An atom without the Pauli principle: 15 bosons around a charge 15

In atomic units and in the continuum, 15 bosons of unit mass around a fixed charge 15 have H = Σ (pᵢ²/2 − 15/rᵢ) + Σ 1/rᵢⱼ, with 105 pairs. Bound the lowest energy E.

Final and intermediate bounds are rounded outwards (lower ones down, upper ones up), with their coefficients rounded in the safe direction. Gaps and percentages come from the printed numbers.

1. No repulsion. All 15 can be in 1s, so E ≥ −15·15²/2 = −3375/2 ≥ −1688.

2. Pair projections. Let Pᵢ project particle i on e^(−15r), outside which its energy is at least −225/8. Two particles in e^(−15r) have ⟨r₁₂⟩ = 7/48, so by Cauchy–Schwarz 1/rᵢⱼ ≥ (48/7)PᵢPⱼ. With n = Σ Pᵢ,
H ≥ −3375/8 − 675n/8 + (24/7)n(n − 1).
Raising n lowers this while n < 1575/128, so the worst n is 13: E ≥ −3375/8 − 8775/8 + 3744/7 = −27549/28 ≥ −984.

3. Hulthén screening. With v = δ/(e^(δr) − 1), 15 bosons in the potential −15v have at least S = −(15/2)(15 − δ/2)² = −3375/2 + 225δ/2 − 15δ²/8. A cloud with potential Q(1/r − v) turns p²/2 − 15/r into Q/15 of the screened operator plus 1 − Q/15 of the bare one, and each is filled separately. The kernel w = 1/r − v has a positive Fourier transform (Mathieu's inequality), and w(0) = δ/2. So the w-energy of 15 unit charges and a central −Q, self-energies included, isn't negative: Σ 1/rᵢⱼ ≥ QΣ w(rᵢ) − (15 + Q²)δ/4. The rows show the best Q from a scan of integers, and a few others.
Q = 7: E ≥ (7/15)S − (8/15)·1688 − (15/4 + 49/4)δ ≥ −1688 + 36.5δ − 0.875δ², at least −1308 for δ = 21.
Q = 10: E ≥ (2/3)S − (1/3)·1688 − (15/4 + 100/4)δ ≥ −1688 + 46.25δ − 1.25δ², at least −1261 for δ = 18.
Q = 15: E ≥ S − (15/4 + 225/4)δ ≥ −1688 + 52.5δ − 1.875δ², at least −1321 for δ = 14.

4. Onsager's inequality with a fitted potential. The kernel (1 − e^(−μr))/r < 1/r is positive definite, and completing its square about a potential u(r)/r with u(0) = 0 gives Σ 1/rᵢⱼ ≥ Σ u(rᵢ)/rᵢ − ½∫(u′² + u″²/μ²)dr − 15μ/2. Choose a positive orbital φ with the cusp 15, and read off the Φ = u/r that makes it the ground state of p²/2 − 15/r + Φ. The rows are at and near φ's optimized power.
For φ = y·e^(−9r) with y = 1/(1 + 6r), the level is −40.5 and Φ = 90y + 36y². Then u′ = 54y² + 72y³, u″ = −6(108y³ + 216y⁴) and dr = −dy/(6y²), so
∫u′² = (54²/3 + 54·36 + 0.8·36²)/6 = 658.8, ∫u″² = 6·(0.8·54² + 4·54·36 + 36·36²/7) ≤ 100700,
and μ = 24 gives E ≥ −15·40.5 − 658.8/2 − 100700/(2·24²) − 180 ≥ −1205.
For φ = y^2.2·e^(−6.2r) with y = 1/(1 + 4r), the level is −19.22 and Φ = 89.76y + 56.32y². Then u′ = 33.44y² + 112.64y³, u″ = −4(66.88y³ + 337.92y⁴) and dr = −dy/(4y²), so
∫u′² = (33.44²/3 + 33.44·56.32 + 0.8·56.32²)/4 ≤ 1199, ∫u″² = 4·(0.8·33.44² + 4·33.44·56.32 + 36·56.32²/7) ≤ 98970,
and μ = 24 gives E ≥ −15·19.22 − 1199/2 − 98970/(2·24²) − 180 ≥ −1154.

5. A trial state. All 15 in e^(−ζr), where ⟨1/r₁₂⟩ = 5ζ/8, have ⟨H⟩ = 15ζ²/2 − 225ζ + 525ζ/8. At ζ = 85/8, E ≤ −15·(85/8)²/2 ≤ −846.

Result: −984 ≤ E ≤ −846. Relative to the trial energy's rise above step 1, 842, the gaps are 16.4% (pair projections), 49.3% (Onsager, Hulthén cloud) and 36.6% (Onsager, fitted orbital). The best product state has −869 (uncertified), 115 above the lower bound and 23 below the upper. For the power 2.2, the terms in μ come to about 266, or 86.4% of that bound's gap of 308.

Second case. 15 bosons of unit mass around a fixed charge 19 have H = Σ (pᵢ²/2 − 19/rᵢ) + Σ 1/rᵢⱼ, with 105 pairs.

1. No repulsion. All 15 can be in 1s, so E ≥ −15·19²/2 = −5415/2 ≥ −2708.

2. Pair projections. Let Pᵢ project particle i on e^(−19r), outside which its energy is at least −361/8. Two particles in e^(−19r) have ⟨r₁₂⟩ = 35/304, so by Cauchy–Schwarz 1/rᵢⱼ ≥ (304/35)PᵢPⱼ. With n = Σ Pᵢ,
H ≥ −5415/8 − 1083n/8 + (152/35)n(n − 1).
Raising n lowers this while n < 1995/128, so the worst n is 15: E ≥ −5415/8 − 16245/8 + 912 = −3591/2 ≥ −1796.

3. Onsager's inequality with a fitted potential. The kernel (1 − e^(−μr))/r < 1/r is positive definite, and completing its square about a potential u(r)/r with u(0) = 0 gives Σ 1/rᵢⱼ ≥ Σ u(rᵢ)/rᵢ − ½∫(u′² + u″²/μ²)dr − 15μ/2.
For φ = y^0.7·e^(−12.7r) with y = 1/(1 + 9r), the level is −80.645 and Φ = 136.71y + 48.195y². Then u′ = 88.515y² + 96.39y³, u″ = −9(177.03y³ + 289.17y⁴) and dr = −dy/(9y²), so
∫u′² = (88.515²/3 + 88.515·48.195 + 0.8·48.195²)/9 ≤ 970.7, ∫u″² = 9·(0.8·88.515² + 4·88.515·48.195 + 36·48.195²/7) ≤ 317500,
and μ = 35 gives E ≥ −15·80.645 − 970.7/2 − 317500/(2·35²) − 262.5 ≥ −2088.
For φ = y^1.3·e^(−11.2r) with y = 1/(1 + 6r), the level is −62.72 and Φ = 134.16y + 53.82y². Then u′ = 80.34y² + 107.64y³, u″ = −6(160.68y³ + 322.92y⁴) and dr = −dy/(6y²), so
∫u′² = (80.34²/3 + 80.34·53.82 + 0.8·53.82²)/6 ≤ 1466, ∫u″² = 6·(0.8·80.34² + 4·80.34·53.82 + 36·53.82²/7) ≤ 224200,
and μ = 30 gives E ≥ −15·62.72 − 1466/2 − 224200/(2·30²) − 225 ≥ −2024.
For φ = y³·e^(−7r) with y = 1/(1 + 4r), the level is −24.5 and Φ = 132y + 96y². Then u′ = 36y² + 192y³, u″ = −4(72y³ + 576y⁴) and dr = −dy/(4y²), so
∫u′² = (36²/3 + 36·96 + 0.8·96²)/4 ≤ 2816, ∫u″² = 4·(0.8·36² + 4·36·96 + 36·96²/7) ≤ 249100,
and μ = 30 gives E ≥ −15·24.5 − 2816/2 − 249100/(2·30²) − 225 ≥ −2139.

4. A trial state. All 15 in e^(−ζr), where ⟨1/r₁₂⟩ = 5ζ/8, have ⟨H⟩ = 15ζ²/2 − 285ζ + 525ζ/8. At ζ = 117/8, E ≤ −15·(117/8)²/2 ≤ −1604.

Result: −1796 ≤ E ≤ −1604. Relative to the trial energy's rise above step 1, 1104, the gaps are 17.4% (pair projections) and 38.0% (Onsager, fitted orbital). The best product state has −1626 (uncertified). For the power 1.3, the terms in μ come to about 350, or 83.3% of that bound's gap of 420.

Third case. 15 bosons of unit mass around a fixed charge 22 have H = Σ (pᵢ²/2 − 22/rᵢ) + Σ 1/rᵢⱼ, with 105 pairs.

1. No repulsion. All 15 can be in 1s, so E ≥ −15·22²/2 = −3630.

2. Pair projections. Let Pᵢ project particle i on e^(−22r), outside which its energy is at least −121/2. Two particles in e^(−22r) have ⟨r₁₂⟩ = 35/352, so by Cauchy–Schwarz 1/rᵢⱼ ≥ (352/35)PᵢPⱼ. With n = Σ Pᵢ,
H ≥ −1815/2 − 363n/2 + (176/35)n(n − 1).
Raising n lowers this while n < 1155/64, so the worst n is 15: E ≥ −1815/2 − 5445/2 + 1056 = −2574.

3. Onsager's inequality with a fitted potential. The kernel (1 − e^(−μr))/r < 1/r is positive definite, and completing its square about a potential u(r)/r with u(0) = 0 gives Σ 1/rᵢⱼ ≥ Σ u(rᵢ)/rᵢ − ½∫(u′² + u″²/μ²)dr − 15μ/2.
For φ = y^0.5·e^(−16.5r) with y = 1/(1 + 11r), the level is −136.125 and Φ = 151.25y + 45.375y². Then u′ = 105.875y² + 90.75y³, u″ = −11(211.75y³ + 272.25y⁴) and dr = −dy/(11y²), so
∫u′² = (105.875²/3 + 105.875·45.375 + 0.8·45.375²)/11 ≤ 926.2, ∫u″² = 11·(0.8·105.875² + 4·105.875·45.375 + 36·45.375²/7) ≤ 426500,
and μ = 40 gives E ≥ −15·136.125 − 926.2/2 − 426500/(2·40²) − 300 ≥ −2939.
For φ = y·e^(−14.4r) with y = 1/(1 + 7.6r), the level is −103.68 and Φ = 167.2y + 57.76y². Then u′ = 109.44y² + 115.52y³, u″ = −7.6(218.88y³ + 346.56y⁴) and dr = −dy/(7.6y²), so
∫u′² = (109.44²/3 + 109.44·57.76 + 0.8·57.76²)/7.6 ≤ 1709, ∫u″² = 7.6·(0.8·109.44² + 4·109.44·57.76 + 36·57.76²/7) ≤ 395400,
and μ = 40 gives E ≥ −15·103.68 − 1709/2 − 395400/(2·40²) − 300 ≥ −2834.
For φ = y²·e^(−12r) with y = 1/(1 + 5r), the level is −72 and Φ = 170y + 75y². Then u′ = 95y² + 150y³, u″ = −5(190y³ + 450y⁴) and dr = −dy/(5y²), so
∫u′² = (95²/3 + 95·75 + 0.8·75²)/5 ≤ 2927, ∫u″² = 5·(0.8·95² + 4·95·75 + 36·75²/7) ≤ 323300,
and μ = 35 gives E ≥ −15·72 − 2927/2 − 323300/(2·35²) − 262.5 ≥ −2938.

4. A trial state. All 15 in e^(−ζr), where ⟨1/r₁₂⟩ = 5ζ/8, have ⟨H⟩ = 15ζ²/2 − 330ζ + 525ζ/8. At ζ = 141/8, E ≤ −15·(141/8)²/2 ≤ −2329.

Result: −2574 ≤ E ≤ −2329. Relative to the trial energy's rise above step 1, 1301, the gaps are 18.8% (pair projections) and 38.8% (Onsager, fitted orbital). The best product state has −2351 (uncertified). For the power 1, the terms in μ come to about 424, or 84.0% of that bound's gap of 505.